The equation of state of the Hubbard model with exchange on a chain with four-rings and three sites per cell

Spin-½ electrons move on an infinite one-dimensional lattice with sites A, B and C in each cell. Each cell's bonds, with the far end's cell offset in brackets, are of four types:
  α: A–C
  β: B–C
  γ: A–A(1)
  δ: C–C(1)
Coordination numbers are 3 for A, 1 for B, and 4 for C.

  H = Σ_bonds [−t T_ij + J S_i·S_j] + Σ_sites U d_i,

with T_ij = Σ_σ (c†_iσ c_jσ + h.c.), n_i = n_i↑ + n_i↓, d_i = n_i↑ n_i↓ and S_i the spin at i. Here t = 1, J = −0.4 and U = 1. Let e(n) be the ground-state energy per site at n electrons per site. What do bounds on it prove about the chemical potential, the charge gap at n = 1/3 and phase separation?

Bounds are rounded outwards (lower ones down, upper ones up), the lines' intercepts down and trial values Φ up. Percentages come from the printed numbers.

Lower bounds come from Anderson's argument. In a symmetry-averaged state equivalent terms have equal means, so one cell of H − μ Σ n_i has the same mean as any cluster operator h with the same total coefficient for each type of term. That mean is at least the lowest level of h over all particle numbers, or the sum of these if several clusters share h. The coefficients are optimized on the sites A0 C0 A1 C1 (I) and A0 B0 C0 A1 (II), and then on A0 C0 A1 B1 C1 A2 C2, there with T_ij and S_i·S_j allowed on further pairs, in 1 s a point. Sites are named by position, so B1 is site B of cell 1. Upper bounds are from matrix-product states of bond dimension up to 56. The gap between the two is given relative to the energy that the upper bound gains over uncorrelated sites, filled at random so as to minimize just the on-site terms.

At n = 1/3, with sites numbered from 1 as listed, the coefficients on four sites, at μ = −2.73, round to
  h on I = −(T_12 + T_34)/2 − T_13 − T_24 − 0.4(S_1·S_2 + S_3·S_4)/2 − 0.4 S_1·S_3 − 0.4 S_2·S_4 + (d_1 + d_3)/2 + 1.08(d_2 + d_4)/2 + 2.73(n_1 + n_3)/2 + 2.37(n_2 + n_4)/2.
  h on II = −T_23 − 0.4 S_2·S_3 + d_2 − 0.08 d_3 + 2.73 n_2 + 0.36 n_3.
With 0, 1, 2, … electrons the lowest levels are about 0.00, −0.233, −0.234, 0.72, 1.91, 3.79, 5.91, 8.98, 12.28 on I; 0.000, −0.006, −0.008, −0.008, −0.008, −0.008, −0.008, 3.10, 7.10 on II. The proved minima give e ≥ [−0.2338 − 0.0076 − 2.73]/3 ≥ −0.991. A separate certificate, not shown, has less rounded coefficients, and its own minima over all particle numbers give −0.989.

The table's other lower bounds, including all those on 7 sites, come from separate certificates that are not shown. Unless stated otherwise, what follows uses the better lower bound in each row. Each certificate holds at every density, as a line of slope μ below e(n).
n | lower bound, 4 sites | lower bound, 7 sites | upper bound | uncorrelated sites | gap | the better bound's line
1/6 | −0.529 | −0.515 | −0.481 | 0 | 7.1% | −0.034 − 2.887n
1/3 | −0.989 | −0.845 | −0.782 | 0 | 8.1% | −0.465 − 1.141n
1/2 | −1.262 | −1.027 | −0.934 | 0 | 10% | −0.576 − 0.903n
2/3 | −1.426 | −1.156 | −1.024 | 0 | 13% | −0.692 − 0.697n
5/6 | −1.525 | −1.206 | −1.056 | 0 | 14% | −1.379 + 0.207n
1 | −1.604 | −1.152 | −1.034 | 0 | 11% | −1.652 + 0.5n
7/6 | −1.358 | −1.039 | −0.889 | 0.167 | 14% | −1.965 + 0.793n
Exactly, e(0) = 0 and e(2) = 1.

Since e is convex, its slopes on either side of n lie between those of any chords to a lower and a higher density. The best chords give:
  n = 1/6: μ ≥ (−0.515 − 0)/(1/6) ≥ −3.09 and μ ≤ (−0.782 + 0.515)/(1/6) ≤ −1.60
  n = 1/3: μ ≥ (−0.845 + 0.481)/(1/6) ≥ −2.19 and μ ≤ (−1.024 + 0.845)/(1/3) ≤ −0.53
  n = 1/2: μ ≥ (−1.027 + 0.782)/(1/6) ≥ −1.47 and μ ≤ (−1.056 + 1.027)/(1/3) ≤ −0.08
  n = 2/3: μ ≥ (−1.156 + 0.782)/(1/3) ≥ −1.13 and μ ≤ (−1.034 + 1.156)/(1/3) ≤ 0.37
  n = 5/6: μ ≥ (−1.206 + 0.934)/(1/3) ≥ −0.82 and μ ≤ (−0.889 + 1.206)/(1/3) ≤ 0.96
  n = 1: μ ≥ (−1.152 + 1.024)/(1/3) ≥ −0.39 and μ ≤ (−0.889 + 1.152)/(1/6) ≤ 1.58
  n = 7/6: μ ≥ (−1.039 + 1.056)/(1/3) ≥ 0.05 and μ ≤ (1 + 1.039)/(5/6) ≤ 2.45
The charge gap at n = 1/3, the jump of the slope, is at most −0.53 + 2.19 = 1.66. Chords cannot show that it is positive.

If two densities coexist, e is linear between them. That rules out these pairs, and any that enclose them:
  0 and 1/3: mixed with weights 1/2 and 1/2, they have energy at least −0.423, but e(1/6) ≤ −0.481;
  1/6 and 1/2: mixed with weights 1/2 and 1/2, they have energy at least −0.771, but e(1/3) ≤ −0.782;
  1/3 and 1: mixed with weights 1/2 and 1/2, they have energy at least −0.999, but e(2/3) ≤ −1.024;
  1/2 and 7/6: mixed with weights 1/2 and 1/2, they have energy at least −1.033, but e(5/6) ≤ −1.056;
  1 and 2: mixed with weights 5/6 and 1/6, they have energy at least −0.794, but e(7/6) ≤ −0.889.

At a given μ the density minimizes e − μn. A line a + sn and a trial value Φ of e − μn then require a + (s − μ)n ≤ Φ.
  At μ = −2.2 the state with n = 1/6 reaches −0.114, so n ≥ (−0.114 + 0.034)/(−2.887 + 2.2) ≥ 0.11 and n ≤ (−0.114 + 0.465)/(−1.141 + 2.2) ≤ 0.34.
  At μ = −1.4 the state with n = 1/3 reaches −0.315, so n ≥ (−0.315 + 0.034)/(−2.887 + 1.4) ≥ 0.18 and n ≤ (−0.315 + 0.576)/(−0.903 + 1.4) ≤ 0.53.
  At μ = −0.7 the state with n = 1/2 reaches −0.584, so n ≥ (−0.584 + 0.465)/(−1.141 + 0.7) ≥ 0.26 and n ≤ (−0.584 + 1.379)/(0.207 + 0.7) ≤ 0.88.
  At μ = 0.1 the state with n = 5/6 reaches −1.139, so n ≥ (−1.139 + 0.576)/(−0.903 − 0.1) ≥ 0.56 and n ≤ (−1.139 + 1.965)/(0.793 − 0.1) ≤ 1.20.